Density-matrix bounds for the H₅⁻ zigzag as it expands, (6e, 5o)

The 5 protons lie in order along a strip of equilateral triangles with the side r = 0.7, 1, 1.3, 1.6, 2, 2.5 and 3 Å. At each point H is the Coulomb Hamiltonian of 6 electrons in all 5 orbitals of STO-6G, taken as natural orbitals of the lowest ¹A₁. This finite model is defined by its integrals in double precision, and its lower bounds say nothing about the continuum.

Orbitals at 1 Å (C2v labels; main atomic weights):
1 (a₁): σ; H2/H4 1s 44%, H3 1s 29%
2 (b₂): σ; H1/H5 1s 77%, H2/H4 1s 23%
3 (a₁): σ*; H2/H4 1s 55%, H1/H5 1s 30%
4 (b₂): σ*; H2/H4 1s 77%, H1/H5 1s 23%
5 (a₁): σ*; H3 1s 56%, H1/H5 1s 43%

E(r) is H's lowest singlet eigenvalue, in millihartree (mEh) from −2.147 hartree. The correlation energy will mean its depth below the restricted Hartree–Fock solution of H that is reached from Φ, the closed-shell determinant of these orbitals with most weight in that state. How do the lower bounds hold up along this path, and do MP2 or coupled cluster fall below them?

Energy bounds are rounded outwards (lower ones down, upper ones up), and MP2, CCSD and CCSD(T) energies towards E. The bounds' gaps, and the percentages that follow, come from the printed numbers.

⟨H⟩ is linear in the one- and two-electron density matrices (the moments), so its minimum under conditions that every state obeys is a lower bound, here certified in interval arithmetic. The minimizing moments are called the optimum. With annihilators a, occupations n = a†a and their total N, ⟨B†B⟩ ≥ 0 for any linear combination B of monomials aa (D), a†a† (Q) or a†a (G). For aaa (T1) or a†aa (T2), the three-electron terms cancel in ⟨B†B + BB†⟩ ≥ 0. The moments are spin-invariant, and obey the sum rules ⟨X(N − 6)⟩ = ⟨XS_z⟩ = 0 for X = 1 or a†a.

Full CI gives the trial state Ψ (¹A₁), which is numerically exact, so the gaps below are the lower bounds' own slack.
r | natural occupations | weight of Φ | correlation energy | E ≤
0.7 Å | 2.00 1.99 1.98 0.02 0.01 | 0.98 | 39.5 | 479.283
1 Å | 1.99 1.97 1.94 0.06 0.04 | 0.95 | 68.6 | −69.293
1.3 Å | 1.96 1.94 1.84 0.14 0.11 | 0.88 | 113 | −143.832
1.6 Å | 1.92 1.87 1.69 0.29 0.23 | 0.75 | 175 | −107.273
2 Å | 1.85 1.73 1.45 0.52 0.45 | 0.56 | 273 | −38.99
2.5 Å | 1.79 1.57 1.28 0.71 0.65 | 0.41 | 380 | 23.91
3 Å | 1.77 1.49 1.21 0.80 0.74 | 0.35 | 447 | 61.42

Lower bounds, with each gap as a share of the correlation energy:
r | DQ | DQG | DQG+T1 | DQG+T1+T2
0.7 Å | 427.8 (130%) | 477.435 (4.7%) | 478.814 (1.2%) | 479.279 (0.010%)
1 Å | −141.8 (106%) | −73.19 (5.7%) | −70.394 (1.6%) | −69.313 (0.029%)
1.3 Å | −241.3 (86%) | −153.22 (8.3%) | −146.35 (2.2%) | −143.937 (0.093%)
1.6 Å | −234.1 (72%) | −126.24 (11%) | −112.58 (3.0%) | −107.753 (0.27%)
2 Å | −209.7 (63%) | −67.8 (11%) | −46.76 (2.8%) | −41.02 (0.74%)
2.5 Å | −164.9 (50%) | −1.8 (6.8%) | 15.97 (2.1%) | 20.82 (0.81%)
3 Å | −118.6 (40%) | 42.31 (4.3%) | 51.47 (2.2%) | 56.42 (1.1%)
mean seconds | 0.01 | 0.02 | 0.04 | 0.1

Next is the DQG optimum, uncertified. An eigenvalue is the least value of a condition's mean square over B with coefficients of norm 1 (– if above −10⁻⁵). At 2.5 Å and 3 Å another singlet is so close that the optimum may resemble a mixture of states.
r | DQG gap | largest difference from Ψ's occupations | T1 eigenvalue | T2 eigenvalue | gap closed by T1
0.7 Å | 1.848 | 0.0014 | −0.0017 | −0.0023 | 75%
1 Å | 3.897 | 0.0055 | −0.0052 | −0.0075 | 72%
1.3 Å | 9.388 | 0.026 | −0.015 | −0.022 | 73%
1.6 Å | 18.967 | 0.069 | −0.038 | −0.055 | 72%
2 Å | 28.81 | 0.11 | −0.081 | −0.12 | 73%
2.5 Å | 25.71 | 0.13 | −0.11 | −0.15 | 69%
3 Å | 19.11 | 0.14 | −0.10 | −0.17 | 48%

At 0.7 Å, Ψ has the leading weights |22200⟩ 0.984, |22020⟩ 0.0043, |21111⟩ 0.0042 (digits are occupations of that point's natural orbitals, in order). The DQG optimum violates T2, for example on orbitals 2 [σ] and 3, 4, 5 [σ*]. Take B₁ = a†₂↓a₄↑a₂↑ and B₂ = a†₃↓a₅↑a₂↑ (braces are anticommutators).
rounded mean of | Ψ | DQG
{B₁†, B₁} = n₂↑(1−n₂↓)n₄↑ + (1−n₂↑)n₂↓(1−n₄↑) = n₂↓ − n₂↑n₂↓ + n₂↑n₄↑ − n₂↓n₄↑ | 0.0028 | 0.0022
{B₂†, B₂} = n₂↑(1−n₃↓)n₅↑ + (1−n₂↑)n₃↓(1−n₅↑) | 0.0031 | 0.0020
{B₁†, B₂} = −[n₂↑ + (1−n₂↑)]a†₃↓a†₄↑a₅↑a₂↓ = −a†₃↓a†₄↑a₅↑a₂↓ | −0.0027 | −0.0026
In the last column the cross term's size exceeds the Cauchy–Schwarz limit √(0.0022×0.0020) = 0.0021. For B = B₁ + B₂, ⟨B†B + BB†⟩ = 0.0022 + 0.0020 − 2×0.0026 = −0.0010, against 0.0005 in Ψ. Alone, this 2×2 block, the better of two tried, gives E ≥ 477.489, closing 2.9% of the gap.

At 1 Å, Ψ has the leading weights |22200⟩ 0.951, |22020⟩ 0.015, |21111⟩ 0.012. The DQG optimum violates T1, for example on orbitals 1, 2 [σ] and 3, 4, 5 [σ*]. Take B₁ = a₃↓a₂↑a₁↑, B₂ = a₃↑a₂↑a₁↓, B₃ = a₄↓a₄↑a₂↑ and B₄ = a₅↓a₅↑a₂↑.
rounded mean of | Ψ | DQG
{B₁†, B₁} = n₁↑n₂↑n₃↓ + (1−n₁↑)(1−n₂↑)(1−n₃↓) = 1 − n₁↑ − n₂↑ − n₃↓ + n₁↑n₂↑ + n₁↑n₃↓ + n₂↑n₃↓ | 0.9605 | 0.9605
{B₂†, B₂} = n₁↓n₂↑n₃↑ + (1−n₁↓)(1−n₂↑)(1−n₃↑) | 0.9562 | 0.9576
{B₃†, B₃} = n₂↑n₄↑n₄↓ + (1−n₂↑)(1−n₄↑)(1−n₄↓) | 0.0226 | 0.0215
{B₄†, B₄} = n₂↑n₅↑n₅↓ + (1−n₂↑)(1−n₅↑)(1−n₅↓) | 0.0138 | 0.0099
{B₁†, B₂} = [n₂↑ + (1−n₂↑)]a†₁↑a†₃↓a₃↑a₁↓ = a†₁↑a†₃↓a₃↑a₁↓ | −0.0041 | −0.0048
{B₁†, B₃} = −[n₂↑ + (1−n₂↑)]a†₁↑a†₃↓a₄↓a₄↑ = −a†₁↑a†₃↓a₄↓a₄↑ | −0.0410 | −0.0433
{B₁†, B₄} = −[n₂↑ + (1−n₂↑)]a†₁↑a†₃↓a₅↓a₅↑ = −a†₁↑a†₃↓a₅↓a₅↑ | 0.0476 | 0.0552
{B₂†, B₃} = −[n₂↑ + (1−n₂↑)]a†₁↓a†₃↑a₄↓a₄↑ = −a†₁↓a†₃↑a₄↓a₄↑ | 0.0410 | 0.0433
{B₂†, B₄} = −[n₂↑ + (1−n₂↑)]a†₁↓a†₃↑a₅↓a₅↑ = −a†₁↓a†₃↑a₅↓a₅↑ | −0.0476 | −0.0552
{B₃†, B₄} = [n₂↑ + (1−n₂↑)]a†₄↑a†₄↓a₅↓a₅↑ = a†₄↑a†₄↓a₅↓a₅↑ | 0.0083 | 0.0075
For B = B₁ − B₂ + 5B₃ − 9B₄, the last column gives ⟨B†B + BB†⟩ = 0.9605 + 0.9576 + 25×0.0215 + 81×0.0099 + 2×0.0048 − 10×0.0433 − 18×0.0552 − 10×0.0433 − 18×0.0552 − 90×0.0075 = −0.2611, against 0.3271 in Ψ. Alone, this 4×4 block gives E ≥ −72.89, closing 7.7% of the gap.

That optimum also violates T2, for example on orbitals 2 [σ] and 4, 5 [σ*]. Take B₁ = a†₄↓a₅↑a₄↑ and B₂ = a†₂↓a₅↑a₂↑.
rounded mean of | Ψ | DQG
{B₁†, B₁} = n₄↑(1−n₄↓)n₅↑ + (1−n₄↑)n₄↓(1−n₅↑) = n₄↓ − n₄↑n₄↓ + n₄↑n₅↑ − n₄↓n₅↑ | 0.0014 | 0.0011
{B₂†, B₂} = n₂↑(1−n₂↓)n₅↑ + (1−n₂↑)n₂↓(1−n₅↑) | 0.0029 | 0.0006
{B₁†, B₂} = [n₅↑ + (1−n₅↑)]a†₂↓a†₄↑a₄↓a₂↑ = a†₂↓a†₄↑a₄↓a₂↑ | 0.0019 | 0.0027
In the last column the cross term's size exceeds the Cauchy–Schwarz limit √(0.0011×0.0006) = 0.0008. For B = B₁ − B₂, ⟨B†B + BB†⟩ = 0.0011 + 0.0006 − 2×0.0027 = −0.0037, against 0.0005 in Ψ. Alone, this 2×2 block gives E ≥ −73.05, closing 3.6% of the gap.

At 2 Å, where the DQG gap is largest in mEh, Ψ has the leading weights |22200⟩ 0.557, |21111⟩ 0.125, |22020⟩ 0.093. The DQG optimum violates T2, for example on orbitals 2 [σ] and 3, 4, 5 [σ*]. Take B₁ = a†₅↓a₄↑a₃↑, B₂ = a†₅↓a₅↑a₄↑ and B₃ = a†₄↓a₄↑a₂↑.
rounded mean of | Ψ | DQG
{B₁†, B₁} = n₃↑n₄↑(1−n₅↓) + (1−n₃↑)(1−n₄↑)n₅↓ = n₅↓ + n₃↑n₄↑ − n₃↑n₅↓ − n₄↑n₅↓ | 0.100 | 0.082
{B₂†, B₂} = n₄↑n₅↑(1−n₅↓) + (1−n₄↑)(1−n₅↑)n₅↓ | 0.006 | 0.054
{B₃†, B₃} = n₂↑n₄↑(1−n₄↓) + (1−n₂↑)(1−n₄↑)n₄↓ | 0.065 | 0.051
{B₁†, B₂} = −[n₄↑(1−n₅↓) − (1−n₄↑)n₅↓]a†₃↑a₅↑ = −(n₄↑ − n₅↓)a†₃↑a₅↑ | 0.000 | 0.035
{B₁†, B₃} = −[n₄↑ + (1−n₄↑)]a†₃↑a†₄↓a₅↓a₂↑ = −a†₃↑a†₄↓a₅↓a₂↑ | −0.061 | −0.056
{B₂†, B₃} = −[n₄↑ + (1−n₄↑)]a†₄↓a†₅↑a₅↓a₂↑ = −a†₄↓a†₅↑a₅↓a₂↑ | 0.003 | 0.047
For B = B₁ − B₂ + B₃, the last column gives ⟨B†B + BB†⟩ = 0.082 + 0.054 + 0.051 − 2×0.035 − 2×0.056 − 2×0.047 = −0.089, against 0.043 in Ψ. Alone, this 3×3 block gives E ≥ −66.4, closing 4.9% of the gap.

That optimum also violates T1, for example on orbitals 1, 2 [σ] and 3, 4 [σ*]. Take B₁ = a₄↓a₂↑a₁↑ and B₂ = a₄↓a₃↑a₂↑.
rounded mean of | Ψ | DQG
{B₁†, B₁} = n₁↑n₂↑n₄↓ + (1−n₁↑)(1−n₂↑)(1−n₄↓) = 1 − n₁↑ − n₂↑ − n₄↓ + n₁↑n₂↑ + n₁↑n₄↓ + n₂↑n₄↓ | 0.150 | 0.105
{B₂†, B₂} = n₂↑n₃↑n₄↓ + (1−n₂↑)(1−n₃↑)(1−n₄↓) | 0.027 | 0.003
{B₁†, B₂} = −[n₂↑n₄↓ − (1−n₂↑)(1−n₄↓)]a†₁↑a₃↑ = (1 − n₂↑ − n₄↓)a†₁↑a₃↑ | −0.053 | −0.042
In the last column the cross term's size exceeds the Cauchy–Schwarz limit √(0.105×0.003) = 0.018. For B = B₁ + 2B₂, ⟨B†B + BB†⟩ = 0.105 + 4×0.003 − 4×0.042 = −0.051, against 0.046 in Ψ. Alone, this 2×2 block gives E ≥ −67.6, closing 0.7% of the gap.

MP2, CCSD (iterated from the CISD amplitudes) and CCSD(T) are floating-point values for the same H, on the restricted Hartree–Fock solution that Φ relaxes to. A value below a lower bound is marked with the first rung that shows it. A ? means that the printed bounds do not decide. Unmarked values lie above E.
r | HOMO–LUMO gap (hartree) | MP2 | CCSD | CCSD(T)
0.7 Å | 1.25 | 488.3 | 479.424 | 479.310
1 Å | 0.81 | −48.5 | −68.89 | −69.225
1.3 Å | 0.56 | −102.8 | −142.96 | −143.841 ?
1.6 Å | 0.41 | −37.9 | −105.81 | −108.25 < DQG+T1+T2
2 Å | 0.29 | 66.9 | −36.3 | −46.6 < DQG+T1+T2
2.5 Å | 0.22 | 140.0 | 31.5 | 4.5 < DQG+T1
3 Å | 0.18 | 141.6 | 67.8 | 45.8 < DQG+T1
CCSD(T) is below this H's exact energy at 1.6 Å, 2 Å, 2.5 Å and 3 Å, at 2.5 Å by at least 20.82 − 4.5 = 16.32 mEh (4.3% of the correlation energy).

One point's lower bound and another's upper bound enclose E(3 Å) − E(1.3 Å), which the trial energies put at 205.252.
conditions | at least | at most | width over that
DQG | 42.31 − (−143.832) = 186.142 | 61.42 − (−153.22) = 214.64 | 14%
DQG+T1 | 51.47 − (−143.832) = 195.302 | 61.42 − (−146.35) = 207.77 | 6.1%
DQG+T1+T2 | 56.42 − (−143.832) = 200.252 | 61.42 − (−143.937) = 205.357 | 2.5%
DQG proves that 1.3 Å is the lowest of these points in this orbital space, whereas DQ cannot rule out 1.6 Å, 2 Å or 2.5 Å.